Which solvable potential comes closest to a Cornell potential with a softened coupling for strangeonium?

In the continuum in three dimensions, H = −2∇² + V(r), in GeV and GeV⁻¹, for two quarks of mass 0.5, with V(r) = −0.6(1 − e^(−r))/r + 0.16r. With n radial nodes, bound the levels (n = 0, ℓ = 0), (n = 0, ℓ = 1), (n = 0, ℓ = 2) and (n = 2, ℓ = 0) by pointwise comparison with solvable potentials. Errors, in brackets, are relative to the kinetic energy.

Bounds are rounded outwards (lower ones down, upper ones up). Errors and the gap come from the printed numbers.

Let U be V plus the centrifugal term. If U − W ≥ c everywhere, min–max puts each level above c plus W's level, and U − W ≤ c puts it below. Each c is proved in interval arithmetic, for rounded parameters. Only some of the forms tried are listed. On each side the last is the best, leaving aside any that barely improves on a simpler one. Errors are measured from the middle of the node count's interval.

For n = 0, ℓ = 0, U = −0.6(1 − e^(−r))/r + 0.16r, and a validated node count gives 0.6764 < E < 0.6765, with a kinetic energy near 0.341.
- The Coulomb form, W = 2[s(s − 1)/r² − b/r], has the level 2[−b²/(2n + 2s)²]. With s = 1 and b = 0.763: W = −1.526/r and U − W ≥ 0.7892, tightest at r ≈ 2.6. Adding 2[−(0.763/2)²] ≈ −0.2911 gives E ≥ 0.498 (52%).
- The Pöschl–Teller form, W = 2[α²s(s − 1)/sinh²(αr) − α²b(b + 1) sech²(αr)], has the level 2[−α²(b − s − 2n)²] if b > s + 2n. With α = 0.22, s = 0.92 and b = 3.18: W = −0.00712448/sinh²(0.22r) − 1.28670432 sech²(0.22r) and U − W ≥ 1.142, tightest at r ≈ 1.2 and 4.4. Adding 2[−(0.22·2.26)²] ≈ −0.4944 gives E ≥ 0.647 (8.6%).
- From below, the search found no gain from moving s away from 1 in the Coulomb form.
- The oscillator form, W = 2[s(s − 1)/r² + b²r²], has the level 2[b(4n + 2s + 1)]. With s = 1 and b = 0.119: W = 0.028322r² and U − W ≤ 0.047, tightest at r ≈ 3.6. Adding 2[0.119·3] ≈ 0.7140 gives E ≤ 0.761 (25%).
- The trigonometric Rosen–Morse form, W = 2[s(s − 1)α²/sin²(αr) − bα cot(αr)], has the level 2[−b²/(2n + 2s)² + α²(n + s)²] inside a wall at π/α. With α = 0.33, s = 1.34 and b = 0.857: W = 0.09922968/sin²(0.33r) − 0.56562 cot(0.33r) and U − W ≤ 0.5378, tightest at r ≈ 1.4 and 4.7. Adding 2[0.4422² − (0.857/2.68)²] ≈ 0.1866 gives E ≤ 0.725 (14%).
- From above, the search found no gain from moving s away from 1 in the oscillator form.
The gap is 23%. This is how far the two best curves lie from U:
r | 0.84 | 1.8 | 3.2 | 4.9 | 7
probability inside r | 2% | 16% | 51% | 85% | 98%
Pöschl–Teller, below | 0.0365 | 0.0152 | 0.0151 | 0.0034 | 0.1100
trigonometric Rosen–Morse, above | 0.1464 | 0.0073 | 0.0167 | 0.0009 | 0.2008

For n = 0, ℓ = 1, U = −0.6(1 − e^(−r))/r + 0.16r + 4/r², and a validated node count gives 1.1171 < E < 1.1172, with a kinetic energy near 0.457.
- Coulomb, with s = 2 and b = 1.83: W = 4/r² − 3.66/r and U − W ≥ 1.4011, tightest at r ≈ 4.4. Adding 2[−(1.83/4)²] ≈ −0.4186 gives E ≥ 0.982 (30%).
- Pöschl–Teller, with α = 0.12, s = 1.83 and b = 7.57: W = 0.04374432/sinh²(0.12r) − 1.86839712 sech²(0.12r) and U − W ≥ 2.0558, tightest at r ≈ 2.8 and 6.7. Adding 2[−(0.12·5.74)²] ≈ −0.9489 gives E ≥ 1.106 (2.4%).
- Oscillator, with s = 2 and b = 0.0945: W = 4/r² + 0.0178605r² and U − W ≤ 0.2346, tightest at r ≈ 5.1. Adding 2[0.0945·5] ≈ 0.9450 gives E ≤ 1.180 (14%).
- Trigonometric Rosen–Morse, with α = 0.21, s = 2.52 and b = 1.9: W = 0.33784128/sin²(0.21r) − 0.798 cot(0.21r) and U − W ≤ 0.8566, tightest at r ≈ 2.8 and 6.6. Adding 2[0.5292² − (1.9/5.04)²] ≈ 0.2759 gives E ≤ 1.133 (3.5%).

For n = 0, ℓ = 2, U = −0.6(1 − e^(−r))/r + 0.16r + 12/r², and a validated node count gives 1.47665 < E < 1.47666, with a kinetic energy near 0.559.
- Coulomb, with s = 3 and b = 3.04: W = 12/r² − 6.08/r and U − W ≥ 1.873, tightest at r ≈ 5.9. Adding 2[−(3.04/6)²] ≈ −0.5134 gives E ≥ 1.359 (21%).
- Pöschl–Teller, with α = 0.09, s = 2.77 and b = 11.5: W = 0.07942698/sinh²(0.09r) − 2.32875 sech²(0.09r) and U − W ≥ 2.70573, tightest at r ≈ 8.0. Adding 2[−(0.09·8.73)²] ≈ −1.23465 gives E ≥ 1.4710 (1.0%).
- Oscillator, with s = 3 and b = 0.0815: W = 12/r² + 0.0132845r² and U − W ≤ 0.3866, tightest at r ≈ 6.6. Adding 2[0.0815·7] ≈ 1.1410 gives E ≤ 1.528 (9.2%).
- Trigonometric Rosen–Morse, with α = 0.16, s = 3.77 and b = 3.19: W = 0.53467648/sin²(0.16r) − 1.0208 cot(0.16r) and U − W ≤ 1.11548, tightest at r ≈ 4.3 and 8.1. Adding 2[0.6032² − (3.19/7.54)²] ≈ 0.36971 gives E ≤ 1.4852 (1.5%).

For n = 2, ℓ = 0, U = −0.6(1 − e^(−r))/r + 0.16r, and a validated node count gives 1.9470 < E < 1.9471, with a kinetic energy near 0.711.
- Pöschl–Teller, with α = 0.1, s = 0.87 and b = 11.2: W = −0.002262/sinh²(0.1r) − 2.7328 sech²(0.1r) and U − W ≥ 2.6867, tightest at r ≈ 1.3 and 11. Adding 2[−(0.1·6.33)²] ≈ −0.8014 gives E ≥ 1.885 (8.7%).
- Oscillator, with s = 1 and b = 0.0688: W = 0.00946688r² and U − W ≤ 0.6068, tightest at r ≈ 8.8. Adding 2[0.0688·11] ≈ 1.5136 gives E ≤ 2.121 (24%).
- Trigonometric Rosen–Morse, with α = 0.18, s = 1.78 and b = 2.01: W = 0.08996832/sin²(0.18r) − 0.7236 cot(0.18r) and U − W ≤ 1.2854, tightest at r ≈ 1.6 and 11. Adding 2[0.6804² − (2.01/7.56)²] ≈ 0.7845 gives E ≤ 2.070 (17%).

By these comparisons, the step from (n = 0, ℓ = 2) up to (n = 2, ℓ = 0) is between 0.39 and 0.60, which proves their order.